Density-matrix bounds for 3-silylcyclopropene (C₃H₆Si) as the Si–C3 bond stretches, (6e, 6o)

The model geometry is Cs, with these bond lengths in Å: C1–C2 1.29; C1–C3, C2–C3 1.51; Si–C3 1.89; C1–H1, C2–H2 1.06; C3–H3 1.09; Si–H4, Si–H5 1.47; Si–H6 1.46. Angles: C1–C3–Si 122°, H3–C3–Si 115°, H6–Si–C3 109°, H4–Si–C3 110°, H1–C1–C3 144°. Dihedrals: H4–Si–C3–C1 −90°, H1–C1–C3–Si 73°, C1–C3–Si–H6 about 30°, H5–Si–C3–C1 about 150°, H3–C3–Si–H6 180°. From there Si–C3 is set to r = 1.6, 1.89, 2.3, 2.7, 3.2, 3.8 and 4.7 Å, the pieces moving rigidly. At each point H is the Coulomb Hamiltonian of 6 electrons in the 6 natural orbitals of a ¹A′ CASSCF/6-31G solution, with 16 inner orbitals (11 a′, 5 a″) kept full. This finite model is defined by its integrals in double precision, and its lower bounds say nothing about the continuum.

Orbitals at 1.89 Å (Cs labels; main atomic weights):
1 (a′): σ(Si–C3, Si–H6); C3 2p 27%, Si 3p 26%, H6 1s 17%
2 (a′): σ(Si–C3, Si–H6); Si 3p 38%, H6 1s 36%
3 (a′): mixed; C1/C2 2p 96%
4 (a″): mixed; C1/C2 2p 100%
5 (a′): σ*(Si–C3, Si–H6); Si 3s 30%, H6 1s 28%, Si 3p 21%
6 (a′): σ*(Si–C3, Si–H6); Si 3p 55%, H6 1s 16%

E(r) is H's lowest singlet eigenvalue, in millihartree (mEh) from −405.790 hartree. The correlation energy will mean its depth below the restricted Hartree–Fock solution of H that is reached from Φ, the closed-shell determinant of these orbitals with most weight in that state. How do the lower bounds hold up along this path, and do MP2 or coupled cluster fall below them?

Energy bounds are rounded outwards (lower ones down, upper ones up), and MP2, CCSD and CCSD(T) energies towards E. The bounds' gaps, and the percentages that follow, come from the printed numbers, and are rounded up where marked ≤.

⟨H⟩ is linear in the one- and two-electron density matrices (the moments), so its minimum under conditions that every state obeys is a lower bound, here certified in interval arithmetic. The minimizing moments are called the optimum. With annihilators a, occupations n = a†a and their total N, ⟨B†B⟩ ≥ 0 for any linear combination B of monomials aa (D), a†a† (Q) or a†a (G). For aaa (T1) or a†aa (T2), the three-electron terms cancel in ⟨B†B + BB†⟩ ≥ 0. The moments are spin-invariant, and obey the sum rules ⟨X(N − 6)⟩ = ⟨XS_z⟩ = 0 for X = 1 or a†a.

Full CI gives the trial state Ψ (¹A′), which is numerically exact, so the gaps below are the lower bounds' own slack.
r | natural occupations | weight of Φ | correlation energy | E ≤
1.6 Å | 1.99 1.98 1.90 0.10 0.02 0.01 | 0.94 | 56.1 | −3.915
1.89 Å | 1.98 1.98 1.90 0.10 0.02 0.02 | 0.93 | 59.6 | −59.209
2.3 Å | 1.98 1.95 1.91 0.09 0.05 0.02 | 0.92 | 67.4 | −36.129
2.7 Å | 1.98 1.92 1.86 0.13 0.09 0.02 | 0.88 | 79.3 | 2.446
3.2 Å | 1.98 1.92 1.67 0.32 0.08 0.02 | 0.80 | 102 | 35.717
3.8 Å | 1.98 1.92 1.39 0.60 0.08 0.02 | 0.66 | 138 | 52.618
4.7 Å | 1.98 1.93 1.13 0.87 0.08 0.02 | 0.54 | 183 | 58.232

Lower bounds, with each gap as a share of the correlation energy:
r | DQ | DQG | DQG+T1 | DQG+T1+T2
1.6 Å | −20.26 (29%) | −4.419 (0.90%) | −3.942 (0.048%) | −3.917 (≤ 0.0036%)
1.89 Å | −79.9 (35%) | −59.816 (1.0%) | −59.251 (0.070%) | −59.211 (≤ 0.0034%)
2.3 Å | −68.9 (49%) | −36.961 (1.2%) | −36.194 (0.096%) | −36.132 (0.0045%)
2.7 Å | −198 (253%) | 1.251 (1.5%) | 2.365 (0.10%) | 2.442 (0.0050%)
3.2 Å | −298 (327%) | 34.229 (1.5%) | 35.635 (0.080%) | 35.713 (0.0039%)
3.8 Å | −380 (313%) | 51.317 (0.94%) | 52.562 (0.041%) | 52.614 (0.0029%)
4.7 Å | −477 (292%) | 57.347 (0.48%) | 58.210 (0.012%) | 58.230 (≤ 0.0011%)
mean seconds | 0.05 | 0.09 | 0.2 | 0.7

Next is the DQG optimum, uncertified. An eigenvalue is the least value of a condition's mean square over B with coefficients of norm 1 (– if above −10⁻⁵).
r | DQG gap | largest difference from Ψ's occupations | T1 eigenvalue | T2 eigenvalue | gap closed by T1
1.6 Å | 0.504 | 0.0006 | −0.0011 | −0.0020 | 95%
1.89 Å | 0.607 | 0.0017 | −0.0015 | −0.0056 | 93%
2.3 Å | 0.832 | 0.0012 | −0.0023 | −0.0055 | 92%
2.7 Å | 1.195 | 0.0014 | −0.0033 | −0.0064 | 93%
3.2 Å | 1.488 | 0.0025 | −0.0046 | −0.0098 | 94%
3.8 Å | 1.301 | 0.0087 | −0.0073 | −0.014 | 96%
4.7 Å | 0.885 | 0.0079 | −0.0078 | −0.015 | 98%

At 1.89 Å, Ψ has the leading weights |222000⟩ 0.934, |220200⟩ 0.047, |112011⟩ 0.0068 (digits are occupations of that point's natural orbitals, in order). The DQG optimum violates T2, for example on orbitals 1, 2 [σ(Si–C3, Si–H6)] and 5, 6 [σ*(Si–C3, Si–H6)]. Take B₁ = a†₁↓a₅↓a₂↑ and B₂ = a†₂↓a₆↓a₂↑ (braces are anticommutators).
rounded mean of | Ψ | DQG
{B₁†, B₁} = (1−n₁↓)n₂↑n₅↓ + n₁↓(1−n₂↑)(1−n₅↓) = n₁↓ − n₁↓n₂↑ − n₁↓n₅↓ + n₂↑n₅↓ | 0.0062 | 0.0069
{B₂†, B₂} = n₂↑(1−n₂↓)n₆↓ + (1−n₂↑)n₂↓(1−n₆↓) | 0.0039 | 0.0021
{B₁†, B₂} = −[n₂↑ + (1−n₂↑)]a†₂↓a†₅↓a₆↓a₁↓ = −a†₂↓a†₅↓a₆↓a₁↓ | 0.0048 | 0.0050
In the last column the cross term's size exceeds the Cauchy–Schwarz limit √(0.0069×0.0021) = 0.0038. For B = B₁ − 2B₂, ⟨B†B + BB†⟩ = 0.0069 + 4×0.0021 − 4×0.0050 = −0.0047, against 0.0026 in Ψ. Alone, this 2×2 block gives E ≥ −59.677, closing 23% of the gap.

That optimum also violates T1, for example on orbitals 2 [σ(Si–C3, Si–H6)] and 5, 6 [σ*(Si–C3, Si–H6)]. For B = a₆↑a₅↑a₂↓, {B†, B} = n₂↓n₅↑n₆↑ + (1−n₂↓)(1−n₅↑)(1−n₆↑) = 1 − n₂↓ − n₅↑ − n₆↑ + n₂↓n₅↑ + n₂↓n₆↑ + n₅↑n₆↑ has the rounded mean 0.0000 in Ψ, but −0.0006 in that optimum. Alone, this inequality gives E ≥ −59.769, closing 7.7% of the gap.

At 3.2 Å, where the DQG gap is largest in mEh, Ψ has the leading weights |222000⟩ 0.795, |220200⟩ 0.151, |202020⟩ 0.028. The DQG optimum violates T1, for example on orbitals 2 [mixed], 4 [σ*(Si–C3)] and 5 [mixed]. Take B₁ = a₅↑a₂↓a₂↑ and B₂ = a₅↑a₄↓a₂↑.
rounded mean of | Ψ | DQG
{B₁†, B₁} = n₂↑n₂↓n₅↑ + (1−n₂↑)(1−n₂↓)(1−n₅↑) = 1 − n₂↑ − n₂↓ − n₅↑ + n₂↑n₂↓ + n₂↑n₅↑ + n₂↓n₅↑ | 0.0003 | 0.0016
{B₂†, B₂} = n₂↑n₄↓n₅↑ + (1−n₂↑)(1−n₄↓)(1−n₅↑) | 0.0005 | 0.0005
{B₁†, B₂} = [n₂↑n₅↑ − (1−n₂↑)(1−n₅↑)]a†₂↓a₄↓ = −(1 − n₂↑ − n₅↑)a†₂↓a₄↓ | 0.0003 | −0.0021
In the last column the cross term's size exceeds the Cauchy–Schwarz limit √(0.0016×0.0005) = 0.0009. For B = B₁ + B₂, ⟨B†B + BB†⟩ = 0.0016 + 0.0005 − 2×0.0021 = −0.0021, against 0.0014 in Ψ. Alone, this 2×2 block gives E ≥ 34.247, closing 1.2% of the gap.

That optimum also violates T2, for example on orbitals 1 [σ(Si–H6)], 2 [mixed], 3 [σ(Si–C3)] and 6 [σ*(Si–H6)]. Take B₁ = a†₃↑a₆↑a₁↑ and B₂ = a†₂↓a₆↑a₁↓.
rounded mean of | Ψ | DQG
{B₁†, B₁} = n₁↑(1−n₃↑)n₆↑ + (1−n₁↑)n₃↑(1−n₆↑) = n₃↑ − n₁↑n₃↑ + n₁↑n₆↑ − n₃↑n₆↑ | 0.0010 | 0.0005
{B₂†, B₂} = n₁↓(1−n₂↓)n₆↑ + (1−n₁↓)n₂↓(1−n₆↑) | 0.0006 | −0.0004
{B₁†, B₂} = −[n₆↑ + (1−n₆↑)]a†₁↑a†₂↓a₃↑a₁↓ = −a†₁↑a†₂↓a₃↑a₁↓ | 0.0000 | −0.0014
The last column's −0.0004 for B₂ is already impossible, and the cross term makes it worse. For B = B₁ + B₂, ⟨B†B + BB†⟩ = 0.0005 − 0.0004 − 2×0.0014 = −0.0027, against 0.0016 in Ψ. Alone, this 2×2 block gives E ≥ 34.239, closing 0.7% of the gap.

At 4.7 Å, Ψ has the leading weights |222000⟩ 0.536, |220200⟩ 0.412, |202020⟩ 0.019. The DQG optimum violates T1, for example on orbitals 2, 5 [mixed] and 6 [σ*(Si–H6)]. Take B₁ = a₆↑a₅↓a₅↑ and B₂ = a₆↑a₂↓a₂↑.
rounded mean of | Ψ | DQG
{B₁†, B₁} = n₅↑n₅↓n₆↑ + (1−n₅↑)(1−n₅↓)(1−n₆↑) = 1 − n₅↑ − n₅↓ − n₆↑ + n₅↑n₅↓ + n₅↑n₆↑ + n₅↓n₆↑ | 0.949 | 0.966
{B₂†, B₂} = n₂↑n₂↓n₆↑ + (1−n₂↑)(1−n₂↓)(1−n₆↑) | 0.044 | 0.030
{B₁†, B₂} = [n₆↑ + (1−n₆↑)]a†₅↑a†₅↓a₂↓a₂↑ = a†₅↑a†₅↓a₂↓a₂↑ | −0.180 | −0.182
In the last column the cross term's size exceeds the Cauchy–Schwarz limit √(0.966×0.030) = 0.170. For B = B₁ + 5B₂, ⟨B†B + BB†⟩ = 0.966 + 25×0.030 − 10×0.182 = −0.104, against 0.249 in Ψ. Alone, this 2×2 block gains next to nothing.

MP2, CCSD (iterated from the CISD amplitudes) and CCSD(T) are floating-point values for the same H, on the restricted Hartree–Fock solution that Φ relaxes to. A value below a lower bound is marked with the first rung that shows it. Unmarked values lie above E.
r | HOMO–LUMO gap (hartree) | MP2 | CCSD | CCSD(T)
1.6 Å | 0.60 | 19.4 | −3.901 | −3.912
1.89 Å | 0.59 | −34.3 | −59.177 | −59.199
2.3 Å | 0.56 | −7.0 | −35.991 | −36.079
2.7 Å | 0.44 | 38.7 | 2.88 | 2.603
3.2 Å | 0.32 | 86.0 | 36.93 | 36.04
3.8 Å | 0.23 | 122.0 | 55.0 | 52.693
4.7 Å | 0.15 | 137.0 | 61.8 | 56.69 < DQG
CCSD(T) is below this H's exact energy at 4.7 Å, by at least 58.230 − 56.69 = 1.54 mEh (0.84% of the correlation energy).

One point's lower bound and another's upper bound enclose E(4.7 Å) − E(1.89 Å), which the trial energies put at 117.441.
conditions | at least | at most | width over that
DQG | 57.347 − (−59.209) = 116.556 | 58.232 − (−59.816) = 118.048 | 1.3%
DQG+T1 | 58.210 − (−59.209) = 117.419 | 58.232 − (−59.251) = 117.483 | 0.054%
DQG+T1+T2 | 58.230 − (−59.209) = 117.439 | 58.232 − (−59.211) = 117.443 | 0.0034%
DQG proves that 1.89 Å is the lowest of these points in this orbital space, whereas DQ cannot rule out 2.3 Å, 2.7 Å, 3.2 Å, 3.8 Å or 4.7 Å.